Magnetization steps of spins 1/2 on a pentagonal trapezohedron

All 12 sites have spin s = 1/2. H = Σ J Sᵢ·Sⱼ over 20 bonds:
J = 3 on 1–2, 1–10, 2–3, 3–4, 4–5, 5–6, 6–7, 7–8, 8–9, 9–10
J = 1 on 1–11, 2–12, 3–11, 4–12, 5–11, 6–12, 7–11, 8–12, 9–11, 10–12
Bound the lowest energy E(S) of each total spin. With M the total Sᶻ, which M are provably the ground state's in H − hM?

Bounds on E(S) are rounded outwards (lower ones down, upper ones up), and the largest ε is rounded up. Gaps, steps and percentages come from the printed numbers.

The polarized state has E(6) = 10×0.75 + 10×0.25 = 10. A magnon Σ uᵢS⁻ᵢ lowers this by ε if εuᵢ = Σⱼ J sⱼ(uᵢ − uⱼ). Here Σⱼ J sⱼ is 3.5 on {1…10} and 2.5 on {11,12}, which leads to ε(ε − 3)(ε² − (11/2)ε + 19/4)²(ε² − 9ε + 15)(ε² − (17/2)ε + 61/4)² = 0. The largest ε is the top root of ε² − 9ε + 15, just under 6.7913. Magnons are bosons whose hard cores and SᶻSᶻ repulsion (J > 0) only raise the energy, so E(6 − k) ≥ 10 − 6.7913k, and ε is the saturation field.

For S = 2, split H − 2.5M into solvable pieces and their symmetry images, whose minima add up to a lower bound. S(A) sums the spins on the sites A, and a ⊗ b → c gives the sizes of two spins and of their sum. M′ is a piece's own M:
  0.5 S₁·S₂ − 0.5M′ is least at 1/2 ⊗ 1/2 → 0: 0.5×(−0.75) − 0.5×0 = −0.375; likewise S₁·S₁₀, S₂·S₃, S₃·S₄, S₄·S₅, S₅·S₆, S₆·S₇, S₇·S₈, S₈·S₉ and S₉·S₁₀
  0.75 S₁·S(2,10) is least at 1/2 ⊗ 1 → 1/2: 0.75×(−1) = −0.75 [10 images]
  0.5 S(1,3)·S(2,11) − 0.5M′ is least at 1 ⊗ 1 → 0: 0.5×(−2) − 0.5×0 = −1 [10 images]
Bonds in several pieces get their full J: 2×0.75 + 3×0.5 = 3 on 1–2; 2×0.5 = 1 on 1–11 (and bonds equivalent by symmetry). The pieces' fields total 5×0.5 = 2.5 on every site. The sum is −10×0.375 − 10×0.75 − 10×1 = −21.25, so at M = S, E(S) ≥ −21.25 + 2.5S.

A moment bound minimizes ⟨H⟩ requiring only ⟨O†O⟩ ≥ 0 for spin polynomials O of a given degree (at degree 3, scalars and vectors on connected sites), and that S² acts as S(S+1) in the moments used. From degree 2 it also uses two facts about a sector's lowest state: ⟨[H, Sᵢ·Sⱼ×Sₖ]⟩ = 0, and ⟨[O, [H, O]]⟩ ≥ 0 for O = Σ c Sᵢ·Sⱼ. At S = 2 the sizes are 8 (<0.1 s), 107 (0.1 s) and 446 (0.6 s) moments. Certified bounds on E(S), with the pieces retuned for each S:
S | multiplets | magnons ≥ | pieces ≥ | degree 1 ≥ | degree 2 ≥ | degree 3 ≥ | trial ≤
5 | 11 | 3.208 | 3.000 | −13.668 | 3.208 | 3.208 | 3.209
4 | 54 | −3.583 | −4.000 | −19.160 | −3.276 | −3.100 | −3.069
3 | 154 | −10.374 | −11.000 | −23.523 | −8.804 | −8.526 | −8.469
2 | 275 | −17.166 | −16.250 | −26.773 | −12.726 | −12.561 | −12.502
1 | 297 | −23.957 | −17.500 | −28.928 | −15.003 | −14.873 | −14.828
0 | 132 | −30.748 | −17.500 | −30.001 | −16.007 | −15.960 | −15.957

Relative to the spectrum's width, about 10 + 15.957 = 25.957, the worst gaps to the trial energies are 57% for magnons (at S = 0), 14% for pieces (at S = 2), 65% for degree 1 (at S = 5), 1.3% for degree 2 (at S = 3) and 0.23% for degree 3 (at S = 2).

M = S is lowest wherever its trial energy − hS is below the lower bound − hS′ of every other spin S′. That proves these steps below saturation:
  M = 0 between h = 0 and −14.873 + 15.957 = 1.084
  M = 1 between h = −14.828 + 15.96 = 1.132 and −12.561 + 14.828 = 2.267
  M = 2 between h = −12.502 + 14.873 = 2.371 and −8.526 + 12.502 = 3.976
  M = 3 between h = −8.469 + 12.561 = 4.092 and −3.1 + 8.469 = 5.369
  M = 4 between h = −3.069 + 8.526 = 5.457 and 3.208 + 3.069 = 6.277
  M = 5 between h = 3.209 + 3.1 = 6.309 and 10 − 3.209 = 6.791
The widest of these, at 1/3 of the full M, spans 24% of the saturation field. The graph is bipartite, so Lieb–Mattis gives S = 0 at h = 0 without any numerics.